5 fermions (3 up, 2 down) with linear attraction and Coulomb repulsion in 3D

In the 3D continuum (ħ = 1), 5 fermions (3 up, 2 down) have H = Σ pᵢ²/2 + Σ (1/(2rᵢⱼ) + rᵢⱼ), with 10 pairs. Bound the lowest energy E at zero total momentum.

Final and intermediate bounds are rounded outwards (lower ones down, upper ones up), with their coefficients rounded in the safe direction. Gaps come from the printed numbers.

1. Hall and Post's identity. At zero total momentum Σ pᵢ² = Σ (pᵢ − pⱼ)²/5, so H is 2/5 of a sum over pairs of h = −∇² + 5/(4r) + 5r/2. Total spin at least 1/2 makes at least 3·5·3/8 + 3/8 = 6 of the 10 pairs triplets on average, and those are odd in r. Odd levels lie higher, so that least number is the worst case.

2. A Coulomb envelope. Positive powers of r are convex in 1/r, so they lie above their tangents, and −∇² − g/r ≥ −g²/(2ℓ + 2)² at angular momentum ℓ.
Touching at r = 1.1, h ≥ −∇² + 5.5 − 1.775/r ≥ 5.5 − 1.775²/4 ≥ 4.7123 for even pairs.
Touching at r = 1.6, h ≥ −∇² + 8 − 5.15/r ≥ 8 − 5.15²/16 ≥ 6.3423 for odd pairs.
So E ≥ 1.6·4.7123 + 2.4·6.3423 ≥ 22.761.

3. Local energies. If φu > 0 and Q = r(h − ε)(φu)/φ ≥ 0, then h ≥ ε at that angular momentum, by Barta's inequality. The polynomial u is the series solution of Q = 0, cut off and rounded down.
Even pairs are lowest at ℓ = 0.
ε = 5.0, φ = exp(−1.4r): Q = −ru″ − (2 − 2.8r)u′ + (4.05 − 6.96r + 2.5r²)u.
Then u = 1 + 2.0r gives Q ≥ 0.05 + 6.74r − 11.5r² + 5r³ ≥ 0, as 11.5² ≤ 4·6.74·5.
ε = 5.30, φ = exp(−2r): Q = −ru″ − (2 − 4r)u′ + (5.25 − 9.3r + 2.5r²)u.
Then u = 1 + 2.625r + 2.496r² gives Q ≥ 0.00525r + 11.159r² − 16.651r³ + 6.24r⁴ ≥ 0, as 16.651² ≤ 4·11.159·6.24.
ε = 5.43, φ = exp(−2.4r): Q = −ru″ − (2 − 4.8r)u′ + (6.05 − 11.19r + 2.5r²)u.
Then u = 1 + 3.025r + 3.605r² + 2.089r³ gives Q ≥ 0.00125r + 0.0005r² + 9.9426r³ − 14.364r⁴ + 5.2225r⁵ ≥ 0, as 14.364² ≤ 4·9.9426·5.2225.
Odd pairs are lowest at ℓ = 1.
ε = 6.5, φ = r·exp(−1.7r): Q = −ru″ − (4 − 3.4r)u′ + (8.05 − 9.39r + 2.5r²)u.
Then u = 1 + 2.0r gives Q ≥ 0.05 + 13.5r − 16.3r² + 5r³ ≥ 0, as 16.3² ≤ 4·13.5·5.
ε = 6.81, φ = r·exp(−2.4r): Q = −ru″ − (4 − 4.8r)u′ + (10.85 − 12.57r + 2.5r²)u.
Then u = 1 + 2.71r + 2.98r² + 1.63r³ gives Q ≥ 0.01 + 0.0415r + 0.0363r² + 10.47r³ − 13.04r⁴ + 4.075r⁵ ≥ 0, as 13.04² ≤ 4·10.47·4.075.
ε = 6.90, φ = r·exp(−2.8r): Q = −ru″ − (4 − 5.6r)u′ + (12.45 − 14.74r + 2.5r²)u.
Then u = 1 + 3.112r + 4.143r² + 3.033r³ + 1.265r⁴ gives Q ≥ 0.002 + 0.0016r + 0.01707r² + 0.00743r³ + 9.7363r⁴ − 11.064r⁵ + 3.1625r⁶ ≥ 0, as 11.064² ≤ 4·9.7363·3.1625.
The first polynomials give E ≥ 1.6·5.0 + 2.4·6.5 = 23.6, and the last E ≥ 1.6·5.43 + 2.4·6.90 = 25.248.

4. A trial state. Fill the unit oscillator's orbitals, labelled by Cartesian quanta: (0,0,0) (1,0,0) (0,1,0) for spin up; (0,0,0) (1,0,0) for spin down. The pair distribution follows from the form factors ⟨a|e^(ik·r)|b⟩, quoted without e^(−x/2), where x = k²/2. Each mode contributes the Laguerre polynomial Lₙ(y) on the diagonal, and the squared modulus (m!/n!)y^(n−m)[Lₘ^(n−m)(y)]² between m < n quanta, with y half the square of that component of k. The squared form factors between different orbitals average to x/3 for (0,0,0)(1,0,0), (0,0,0)(0,1,0); x²/15 for (1,0,0)(0,1,0).
Averaged over directions, the square of the diagonal form factors' sum is 25 − 10x + 19x²/15.
Exchange removes the sum of all squared moduli, 3 + 8x²/15 (spin up) and 2 + x²/5 (spin down).
Halving the rest, Σ⟨e^(ik·rᵢⱼ)⟩ = (10 − 5x + 4x²/15)e^(−x). By Fourier transformation, xʲe^(−x) adds to ⟨rˢ⟩ the Gaussian's value times (−s/2)(1 − s/2)…(j − 1 − s/2).
In Σ⟨1/rᵢⱼ⟩ the powers of x count as 1, 1/2, 3/4 times √(2/π), which gives (10 − 5/2 + 0.2)·√(2/π) ≤ 6.1438.
In Σ⟨rᵢⱼ⟩ the powers of x count as 1, −1/2, −1/4 times 2√(2/π), which gives (10 + 5/2 − 1/15)·2√(2/π) ≤ 19.841.
No particle can lose a quantum, so the centre of mass is in its ground state, and the relative motion has the oscillator energy 3 + 6 = 9, half of it kinetic.

5. The upper bound. Stretching that state by t gives ⟨H⟩ ≤ 9/(2t²) + 3.0719/t + 19.841t. At t = 0.84, E ≤ 26.702.

Result: 25.248 ≤ E ≤ 26.702. Relative to the trial state's kinetic energy, (9/2)/0.84² ≈ 6.38, the gaps are 61.8% (Coulomb envelope), 48.6% (first polynomial) and 22.8% (last polynomial). The pair's numerical solution, which guided each ε, would give 25.815 (uncertified).

Second case. 5 fermions (3 up, 2 down) have H = Σ pᵢ²/2 + Σ (1/rᵢⱼ + rᵢⱼ), with 10 pairs.

1. Hall and Post's identity. At zero total momentum Σ pᵢ² = Σ (pᵢ − pⱼ)²/5, so H is 2/5 of a sum over pairs of h = −∇² + 5/(2r) + 5r/2. Total spin at least 1/2 makes at least 3·5·3/8 + 3/8 = 6 of the 10 pairs triplets on average, and those are odd in r.

2. A Coulomb envelope.
Touching at r = 1.28, h ≥ −∇² + 6.4 − 1.596/r ≥ 6.4 − 1.596²/4 ≥ 5.7631 for even pairs.
Touching at r = 1.7, h ≥ −∇² + 8.5 − 4.725/r ≥ 8.5 − 4.725²/16 ≥ 7.1046 for odd pairs.
So E ≥ 1.6·5.7631 + 2.4·7.1046 = 26.272.

3. Local energies.
Even pairs are lowest at ℓ = 0.
ε = 6.1, φ = exp(−1.3r): Q = −ru″ − (2 − 2.6r)u′ + (5.1 − 7.79r + 2.5r²)u.
Then u = 1 + 2.55r gives Q ≥ 11.84r − 17.37r² + 6.375r³ ≥ 0, as 17.37² ≤ 4·11.84·6.375.
ε = 6.3, φ = exp(−1.7r): Q = −ru″ − (2 − 3.4r)u′ + (5.9 − 9.19r + 2.5r²)u.
Then u = 1 + 2.95r + 3.04r² gives Q ≥ 0.005r + 13.99r² − 20.57r³ + 7.6r⁴ ≥ 0, as 20.57² ≤ 4·13.99·7.6.
ε = 6.44, φ = exp(−2.2r): Q = −ru″ − (2 − 4.4r)u′ + (6.9 − 11.28r + 2.5r²)u.
Then u = 1 + 3.45r + 4.61r² + 2.99r³ gives Q ≥ 0.045r + 0.081r² + 16.72r³ − 22.21r⁴ + 7.475r⁵ ≥ 0, as 22.21² ≤ 4·16.72·7.475.
Odd pairs are lowest at ℓ = 1.
ε = 7.2, φ = r·exp(−1.5r): Q = −ru″ − (4 − 3r)u′ + (8.5 − 9.45r + 2.5r²)u.
Then u = 1 + 2.1r gives Q ≥ 0.1 + 14.7r − 17.4r² + 5.25r³ ≥ 0, as 17.4² ≤ 4·14.7·5.25.
ε = 7.4, φ = r·exp(−2r): Q = −ru″ − (4 − 4r)u′ + (10.5 − 11.4r + 2.5r²)u.
Then u = 1 + 2.6r + 2.6r² gives Q ≥ 0.1 + 0.3r + 20.9r² − 23.2r³ + 6.5r⁴ ≥ 0, as 23.2² ≤ 4·20.9·6.5.
ε = 7.57, φ = r·exp(−2.4r): Q = −ru″ − (4 − 4.8r)u′ + (12.1 − 13.33r + 2.5r²)u.
Then u = 1 + 3.02r + 3.77r² + 2.44r³ gives Q ≥ 0.02 + 0.008r + 0.1324r² + 21.95r³ − 23.11r⁴ + 6.1r⁵ ≥ 0, as 23.11² ≤ 4·21.95·6.1.
The first polynomials give E ≥ 1.6·6.1 + 2.4·7.2 = 27.04, and the last E ≥ 1.6·6.44 + 2.4·7.57 = 28.472.

4. A trial state. As in the last case.

5. The upper bound. Stretching that state by t gives ⟨H⟩ ≤ 9/(2t²) + 6.1438/t + 19.841t. At t = 0.9, E ≤ 30.239.

Result: 28.472 ≤ E ≤ 30.239. Relative to the trial state's kinetic energy, (9/2)/0.9² ≈ 5.56, the gaps are 71.3% (Coulomb envelope), 57.5% (first polynomial) and 31.8% (last polynomial). The pair's numerical solution would give 29.407 (uncertified).